Lowest energy at 10 flux quanta per cell in a hexagonal lattice with plane group p6mm

A spinless charge in the infinite plane has H = (−i∇ − A)² + V, with

V = −0.2 C₁ + 0.1 C₂ − 0.1 C₃ − 0.05 C₄
C₁ = cos x + cos y + cos(x − y)
C₂ = cos(2x − y) + cos(x − 2y) + cos(x + y)
C₃ = cos 2x + cos 2y + cos(2x − 2y)
C₄ = cos(3x − 2y) + cos(3x − y) + cos(2x − 3y) + cos(2x + y) + cos(x − 3y) + cos(x + 2y)

The coordinates are the phases bᵢ·r of the cell's reciprocal basis, so ∇² = ∂x² + ∂x∂y + ∂y², with energies in units of ħ²b₁²/2m. Reciprocal vectors G = (h, j) have integer entries, and |G|² = h² + hj + j². Lengths are in units of 1/b₁. The field B = curl A is uniform, and B times the cell's area is 2π × 10. Bound the bottom E₀ of the spectrum.

Bounds are rounded outwards (lower ones down, upper ones up) unless marked ≈, and the factors exp(−X/2) and √(1 − exp(−X)) below are rounded up. Percentages come from the printed numbers.

The cell's area is 4π²/√0.75, so B ≈ 1.378322, and without V the Landau levels are (2n + 1)B. Term by term V ≥ −(0.2×3 + 0.1×3 + 0.1×3 + 0.05×6) = −1.5, and subdividing the cell proves V ≥ v = −0.901. Hence E₀ ≥ B + v ≥ 0.477. By the diamagnetic inequality, E₀ is also at least its value with no field, which plane waves put above −0.072. To mix the two, let K = (−i∇ − A)² ≥ B and write H = 0.9K + (0.1K + V). The bracket is at least the bottom of −0.1∇² + V, which plane waves put above −0.435. So E₀ ≥ 0.9B − 0.435 ≥ 0.805, better than either.

Let P project on the lowest Landau level. It turns a wave exp(iG·r) into exp(−X/2) times a unitary, with X = |G|²/2B. These are the waves of V and V²:

wave | G² | sum of coefficients' sizes ≤ | X | exp(−X/2) ≤
C₁ | 1 | 3 | 0.3628 | 0.835
C₂ | 3 | 3 | 1.088 | 0.581
C₃ | 4 | 3 | 1.451 | 0.485
C₄ | 7 | 6 | 2.539 | 0.281
C₅ = cos 3x + cos 3y + cos(3x − 3y) | 9 | 3 | 3.26 | 0.196
C₆ = cos(4x − 2y) + cos(2x − 4y) + cos(2x + 2y) | 12 | 3 | 4.35 | 0.114
C₈ = cos 4x + cos 4y + cos(4x − 4y) | 16 | 3 | 5.804 | 0.055
C₁₀ = cos(5x − 4y) + cos(5x − y) + cos(4x − 5y) + cos(4x + y) + cos(x − 5y) + cos(x + 4y) | 21 | 6 | 7.62 | 0.023
C₁₁ = cos 5x + cos 5y + cos(5x − 5y) | 25 | 3 | 9.07 | 0.011
C₁₂ = cos(6x − 3y) + cos(3x − 6y) + cos(3x + 3y) | 27 | 3 | 9.79 | 0.008
C₁₃ = cos(6x − 4y) + cos(6x − 2y) + cos(4x − 6y) + cos(4x + 2y) + cos(2x − 6y) + cos(2x + 4y) | 28 | 6 | 10.2 | 0.007

So ‖PVP‖ ≤ 0.6×0.835 + 0.3×0.581 + 0.3×0.485 + 0.3×0.281 = 0.9051. Each wave leaks out of the level with amplitude √(1 − exp(−X)), so the squared coupling to higher levels is at most (0.6×0.552 + 0.3×0.815 + 0.3×0.876 + 0.3×0.96)² ≤ 1.270. It's also at most ‖PV²P‖, and
V² = 0.0975 + 0.0025 C₁ + 0.1225 C₂ − 0.0025 C₄ + 0.06 C₅ + 0.0375 C₆ − 0.0025 C₈ + 0.0075 C₁₀ + 0.0025 C₁₁ + 0.0025 C₁₂ + 0.00125 C₁₃
makes that at most 0.0975 + 0.0075×0.835 + 0.3675×0.581 + 0.015×0.281 + 0.18×0.196 + 0.1125×0.114 + 0.0075×0.055 + 0.045×0.023 + 0.0075×0.011 + 0.0075×0.008 + 0.0075×0.007 ≤ 0.372. The two blocks of H are at least B − 0.9051 ≥ 0.4732 and 3B + v ≥ 3.2339. The 2×2 matrix with that diagonal and squared coupling 0.372 gives E₀ ≥ 0.344, which is no improvement. From above, the level's Gaussian state damps each wave by exp(−X). Centred at (0, 0)π, where C₁ ≈ 3.000, C₂ ≈ 3.000, C₃ ≈ 3.000 and C₄ ≈ 6.000, it gives E₀ ≤ 0.968.

The unitaries for (1, 0) and (0, 1) commute up to exp(±2πi × 1/10), so they reduce to 10×10 clock and shift matrices, times phases exp(iθ₁) and exp(iθ₂). Now let P keep N levels. At each θ, Ritz's method gives an upper bound. Any E < (2N + 1)B + v is a lower one if no eigenvalue falls below it on subtracting [PV²P − (PVP)²]/[(2N + 1)B + v − E] (Schur). The best state's energy is stationary in θ, so a grid of half-spacing δ misses it by at most ½Σ|V(G)|(|h| + |j|)²δ² ≈ 5.40δ², an allowance that the lower bounds include.

N | (2N + 1)B + v | E₀ ≥ | E₀ ≤ | width/(B − E₀) | allowance for θ | time
1 | 3.23 | 0.939 | 0.968 | 6.8% | 0.00018 | 2.5 s
2 | 5.99 | 0.9480 | 0.9538 | 1.4% | 0.00018 | 2.9 s
4 | 11.50 | 0.94931 | 0.94992 | 0.14% | 0.00018 | 7.0 s
8 | 22.53 | 0.94936 | 0.94956 | 0.047% | 0.00018 | 28 s

So 0.94936 ≤ E₀ ≤ 0.94956, and the lattice lowers the energy by between 0.42876 and 0.42897. The lowest level's upper bound alone finds 96% of the proved 0.42876. At other fields:

flux quanta | B | E₀ | B − E₀
0 | 0 | [−0.072, −0.071] | [0.071, 0.072]
5 | 0.6892 | [0.379, 0.380] | [0.309, 0.311]
10 | 1.378322 | [0.94936, 0.94956] | [0.42876, 0.42897]
20 | 2.7566 | [2.191, 2.193] | [0.563, 0.566]